A wire network of nine cells at flux 1/4 per square

· · 1 · · · ·
2 3 1 4 5 6 6
2 7 8 4 4 · ·
· 9 · · · · ·

Equal digits mark the unit squares of one cell, and thin wires follow the cells' outlines. With f = 1/4 flux quanta per square, bound the lowest eigenvalue λ of (−i d/ds − a)², where a is the vector potential along a wire and junctions are Kirchhoff. In a superconductor, λ sets the Little–Parks shift of Tc.

Bounds are rounded outwards (lower ones down, upper ones up). Percentages come from the printed bounds.

From the picture's lower left corner, the junctions are at A(1, 3), B(2, 3), C(3, 3), D(4, 3), E(5, 3), F(1, 2), G(2, 2), H(3, 2), I(5, 2), J(1, 1), K(2, 1), L(3, 1). A ring of length P whose flux is δ from an integer costs at least (2πδ/P)². Share out each wire's kinetic energy among rings:

cells enclosed | wires | P | flux | level | share | share×level ≥
1 | BC BG CH GH | 6 | 1/2 | π²/36 | 1/4 | 0.0685
2 | AF AJ FJ | 6 | 1/2 | π²/36 | 1/4 | 0.0685
5 | DE DI EI | 4 | 1/4 | π²/64 | 1/4 | 0.0385
6 | EI EI′ | 6 | 1/2 | π²/36 | 1/4 | 0.0685
3, 7 | AB AF BG FJ GK JK | 6 | 1/2 | π²/36 | 1/4 | 0.0685
7, 8 | FG FJ GH HL JK KL | 6 | 1/2 | π²/36 | 1/4 | 0.0685
7, 9 | FG FJ GK JK′ | 6 | 1/2 | π²/36 | 1/4 | 0.0685
1, 4, 8 | BC BG CD DI GK IL KL | 12 | 3/2 | π²/144 | 1/2 | 0.0342
4, 5, 6 | CD CH DE EI′ HL IL | 12 | 3/2 | π²/144 | 1/2 | 0.0342

No wire's shares may exceed 1 in all, and each wire collects share×level from every ring through it. The phase θ is for later.

wire | cells beside it | ℓ | θ = 2πf∫x dy | share used | cost per probability
AB | 3 | 1 | 0 | 1/4 | 0.0685
AF | 2, 3 | 1 | −π/2 | 1/2 | 0.0685 + 0.0685 = 0.1370
AJ | 2 | 4 | 0 | 1/4 | 0.0685
BC | 1 | 3 | −π/2 | 3/4 | 0.0685 + 0.0342 = 0.1027
BG | 1, 3 | 1 | −π | 1 | 0.0685 + 0.0685 + 0.0342 = 0.1712
CD | 4 | 1 | 0 | 1 | 0.0342 + 0.0342 = 0.0684
CH | 1, 4 | 1 | −3π/2 | 3/4 | 0.0685 + 0.0342 = 0.1027
DE | 5 | 1 | 0 | 3/4 | 0.0385 + 0.0342 = 0.0727
DI | 4, 5 | 2 | −2π | 3/4 | 0.0385 + 0.0342 = 0.0727
EI | 5, 6 | 1 | −5π/2 | 1/2 | 0.0385 + 0.0685 = 0.1070
EI′ | 6 | 5 | −7π/2 | 3/4 | 0.0685 + 0.0342 = 0.1027
FG | 3, 7 | 1 | 0 | 1/2 | 0.0685 + 0.0685 = 0.1370
FJ | 2, 7 | 1 | −π/2 | 1 | 0.0685 + 0.0685 + 0.0685 + 0.0685 = 0.2740
GH | 1, 8 | 1 | 0 | 1/2 | 0.0685 + 0.0685 = 0.1370
GK | 7, 8 | 1 | −π | 1 | 0.0685 + 0.0685 + 0.0342 = 0.1712
HL | 4, 8 | 1 | −3π/2 | 3/4 | 0.0685 + 0.0342 = 0.1027
IL | 4 | 3 | −5π/2 | 1 | 0.0342 + 0.0342 = 0.0684
JK | 7, 9 | 1 | 0 | 1/2 | 0.0685 + 0.0685 = 0.1370
JK′ | 9 | 3 | π/2 | 1/4 | 0.0685
KL | 8 | 1 | 0 | 3/4 | 0.0685 + 0.0342 = 0.1027

The cheapest wire bounds the whole, so λ ≥ 0.0684, set by CD and IL. From above, London's trial state has constant modulus. If its phase winds (1, 1, 0, 1, 0, 1, 0, 0, 0) times around the cells, its loop currents 2πj obey Kirchhoff's equations, with lengths as resistances and winding − flux as the source:

6j₁ − j₃ − j₄ − j₈ = 1 − 1/2
6j₂ − j₃ − j₇ = 1 − 1/2
−j₁ − j₂ + 4j₃ − j₇ = −1/4
−j₁ + 8j₄ − 2j₅ − j₈ = 1 − 3/4
−2j₄ + 4j₅ − j₆ = −1/4
−j₅ + 6j₆ = 1 − 1/2
−j₂ − j₃ + 4j₇ − j₈ − j₉ = −1/4
−j₁ − j₄ − j₇ + 4j₈ = −1/4
−j₇ + 4j₉ = −1/4

Thus j ≈ (0.0670, 0.0572, −0.0566, 0.0237, −0.0311, 0.0782, −0.1005, −0.0649, −0.0876), and Σj×(right side) ≈ 0.1923. Times 4π², over the total length 34, this gives λ ≤ 0.2233. The windings (1, 1, 0, 1, 0, 0, 0, 0, 0) give the next-lowest value, 0.2451.

Solving on each wire gives an exact count. The levels below k² number Σ⌊kℓ/π⌋ plus the negative pivots of the Hermitian matrix with diagonal Σ cot kℓ and off-diagonals −Σexp(iθ)/sin kℓ.

Here every kℓ is below π, so only the pivots count.

k | pivots, A to L | count
0.4286 | 4.23, 3.30, 4.34, 3.91, 2.25, 4.56, 5.25, 3.92, 1.12, 3.49, 3.78, 0.00085 | 0
0.4287 | 4.23, 3.30, 4.34, 3.91, 2.25, 4.56, 5.25, 3.92, 1.12, 3.49, 3.78, −0.0040 | 1

The count gives 0.183697 ≤ λ ≤ 0.183784. The rings reach 37% of that upper bound, and London's exceeds it by 22%.

The three methods at this and other fields:

flux f | rings' bound, best shares | λ | London's bound | windings
1/16 | 0.0250 | 0.0437 to 0.0438 | 0.0447 | (0, 0, 0, 0, 0, 0, 0, 0, 0)
1/8 | 0.0715 | 0.118 to 0.119 | 0.140 | (0, 0, 0, 1, 0, 0, 0, 0, 0)
3/16 | 0.0842 | 0.170 to 0.171 | 0.214 | (0, 1, 0, 1, 0, 0, 0, 0, 0)
1/4 | 0.0685 | 0.183697 to 0.183784 | 0.224 | (1, 1, 0, 1, 0, 1, 0, 0, 0)
3/8 | 0.0600 | 0.152 to 0.153 | 0.253 | (1, 1, 0, 1, 0, 1, 1, 0, 0)
1/2 | 0.0850 | 0.142 to 0.143 | 0.314 | (1, 1, 0, 2, 0, 1, 1, 0, 0)